A ground-state bootstrap for a spin-½ chain with XXZ, ZZX and XZ terms

Each site n ∈ ℤ has a spin ½, with Pauli matrices Xₙ, Yₙ, Zₙ, and

H = Σₙ [−XₙXₙ₊₁Zₙ₊₂ + 0.5 (ZₙZₙ₊₁Xₙ₊₂ + XₙZₙ₊₁)].

Without a trial state, bound ⟨Zₙ⟩ and the energy per site, e, in every translation-invariant ground state.

Bounds are rounded outwards (lower ones down, upper ones up). Widths and percentages come from the printed bounds.

A ground state is stationary and no local operator A can lower its energy, so ⟨[H, A]⟩ = 0 and ⟨A†[H, A]⟩ ≥ 0. Here

[H, Xₙ] = 2i(0.5Xₙ₋₁Yₙ − Xₙ₋₂Xₙ₋₁Yₙ + 0.5Zₙ₋₁YₙXₙ₊₁ + 0.5YₙZₙ₊₁Xₙ₊₂),
[H, Yₙ] = 2i(−0.5Xₙ₋₁Xₙ + 0.5ZₙZₙ₊₁ + Xₙ₋₂Xₙ₋₁Xₙ + 0.5Zₙ₋₂Zₙ₋₁Zₙ − Xₙ₋₁ZₙZₙ₊₁ − 0.5Zₙ₋₁XₙXₙ₊₁ − 0.5XₙZₙ₊₁Xₙ₊₂ − ZₙXₙ₊₁Zₙ₊₂),
[H, Zₙ] = 2i(−0.5YₙZₙ₊₁ − 0.5Zₙ₋₂Zₙ₋₁Yₙ + Xₙ₋₁YₙZₙ₊₁ + YₙXₙ₊₁Zₙ₊₂).

A semidefinite program over locally translation-invariant density matrices on four spins gives only ⟨Zₙ⟩ ≥ −1. Each line adds one equation, or the real part of one inequality, rescaled and with its strings translated to the origin. It was picked for its gain and brevity, from up to 12 violated ones tried at that step. Its value at the previous optimum and the program's new bound follow.
- A = Y₁X₂: ⟨Z₁X₂ + 2Z₁Z₃ + X₁X₂X₃ − 2X₁X₂X₃X₄ − Y₁Y₂Z₃X₄ − Z₁Z₂Z₃X₄⟩ = 0 (was 2.00), and now ⟨Zₙ⟩ ≥ −0.750.
- A = 2Z₂ + iX₁Y₂ + iY₁X₂: ⟨4Z₁ − 4X₁Z₂ − 3X₁Z₃ + 14X₁X₂Z₃ − 2Y₁Y₂Z₃ + 2Z₁X₂Z₃ − 4Z₁Z₂X₃ + 4Z₁Z₂Z₃ + 2X₁X₂Z₄ + 4X₁X₃Z₄ − Z₁Z₃X₄⟩ ≥ 0 (was −7.26), and now ⟨Zₙ⟩ ≥ −0.729.
- A = X₁Y₂: ⟨X₁ + 2Z₁Z₂ − 2X₁X₃ − X₁Y₂Y₃ − X₁Z₂Z₃ + 2X₁X₂Y₃Y₄ + X₁X₂Z₃X₄ + 2X₁Z₂X₃Z₄⟩ = 0 (was 0.76), and now ⟨Zₙ⟩ ≥ −0.715.
- A = X₁ − 2X₂ + 2X₁X₂: ⟨8Z₁ − 13X₁Z₂ − 4Z₁Z₂ − 16X₁Z₃ + 26X₁X₂Z₃ − 4X₁Z₂X₃ − 4Y₁Y₂X₃ − 18Z₁Z₂X₃ + 8X₁X₂Z₃X₄ + 8X₁Z₂Z₃X₄⟩ ≥ 0 (was −4.57), and now ⟨Zₙ⟩ ≥ −0.705.

Starting afresh from ⟨Zₙ⟩ ≤ 1:
- A = Y₁X₂: ⟨Z₁X₂ + 2Z₁Z₃ + X₁X₂X₃ − 2X₁X₂X₃X₄ − Y₁Y₂Z₃X₄ − Z₁Z₂Z₃X₄⟩ = 0 (was 2.00), and now ⟨Zₙ⟩ ≤ 0.779.
- A = Z₁Y₂: ⟨X₁X₂ − Z₁Z₃ − Z₁Z₂Z₃ + Z₁X₂Z₃X₄ + 2Z₁Z₂X₃Z₄ + Z₁Z₂Y₃Y₄⟩ = 0 (was −1.54), and now ⟨Zₙ⟩ ≤ 0.734.
- A = Y₁Z₂ − iZ₁Z₂: ⟨2Z₁ + 5X₁Z₂ + 2Z₁Z₂ − 4X₁Z₃ − 8X₁X₂Z₃ + 4Z₁Z₂X₃ − 4X₁X₂X₃Z₄⟩ ≤ 0 (was 5.33), and now ⟨Zₙ⟩ ≤ 0.707.
- A = Z₂ + 2iZ₁Y₂ + Z₁Z₂: ⟨8Z₁ − X₁Z₂ + 4Z₁Z₂ + 2Z₁X₃ + 4Z₁Z₃ − 16X₁X₂Z₃ + 2Z₁X₂Z₃ + 19Z₁Z₂X₃ − 8Z₁X₃Z₄ − 4Z₁X₂X₃Z₄ + 4Z₁Z₂X₃X₄⟩ ≤ 0 (was 2.93), and now ⟨Zₙ⟩ ≤ 0.693.

Starting afresh from e ≤ 0.959:
- A = 2Y₂ + iX₁X₂: ⟨4X₁ − 5X₁Z₂ + 14X₁X₂Z₃ − 2Z₁Y₂Y₃ − 7Z₁Z₂X₃ − 2X₁Z₃X₄⟩ ≥ 2 (was −15.95), and now e ≤ 0.182.
- A = Z₂ − iX₁Y₂ − 2X₁Z₂: ⟨4Z₁ + 6X₁Z₂ − 5X₁Z₃ − 20X₁X₂Z₃ + 2X₁Z₂X₃ + 3Z₁Z₂X₃ + 2X₁X₃Z₄ + 4X₁X₂X₃Z₄ − 4X₁X₂Z₃X₄⟩ ≤ 0 (was 7.78), and now e ≤ 0.129.
- A = 2X₁ − 2iY₁Z₂ − iZ₁Y₂: ⟨8X₁ + 17X₁Z₂ + 12X₁Z₃ + 4X₁X₂X₃ − 34X₁X₂Z₃ − 4Y₁Y₂X₃ − 4Z₁X₂Z₃ + 20Z₁Z₂X₃ − 16X₁X₂Z₄ + 4Z₁Z₂X₄ − 8X₁X₃Z₄⟩ ≤ 0 (was 18.34), and now e ≤ 0.107.

The state may be averaged over complex conjugation and over the Pauli strings that commute with H, which settles many equations. With the remaining ones that fit the window (for single strings A within it), and the inequalities of all A on k adjacent spins, the bounds are as follows. Widths are those of e, relative to the estimate |e| ≈ 0.86373 from the trial state below.

spins | k | equations | ⟨Zₙ⟩ | e | width / |e| | time
3 | 1 | 1 | −1 to 0.816 | −1.219 to 0.084 | 151% | 0.07 s
4 | 2 | 5 | −0.641 to 0.678 | −0.941 to −0.071 | 101% | 0.1 s
5 | 3 | 22 | −0.480 to 0.637 | −0.8778 to −0.429 | 52% | 1 s
6 | 3 | 94 | −0.443 to 0.610 | −0.870 to −0.436 | 50% | 23 s

A matrix-product state of bond dimension 32 has ⟨Zₙ⟩ = 0.5955 and proves e ≤ −0.86373. On five spins:

conditions | ⟨Zₙ⟩
equations only | −0.599 to 0.656
equations, k = 1 | −0.597 to 0.656
equations, k = 2 | −0.559 to 0.650
equations, k = 3 | −0.480 to 0.637
e ≤ −0.86373 only | −0.125 to 0.666
equations, k = 3, e ≤ −0.86373 | 0.009 to 0.612

The interval from commutators, of width 1.117, is 1.4 times wider than the one from the trial energy, of width 0.791. On five spins positivity alone gives e ≥ −0.8891, and commutators raise that to −0.8778, closing about 45% of its gap to −0.86373. Without a trial state, the best bounds are −0.443 ≤ ⟨Zₙ⟩ ≤ 0.610 and −0.870 ≤ e ≤ −0.436. They come from the first table's row for six spins. The programs' certificates are not printed.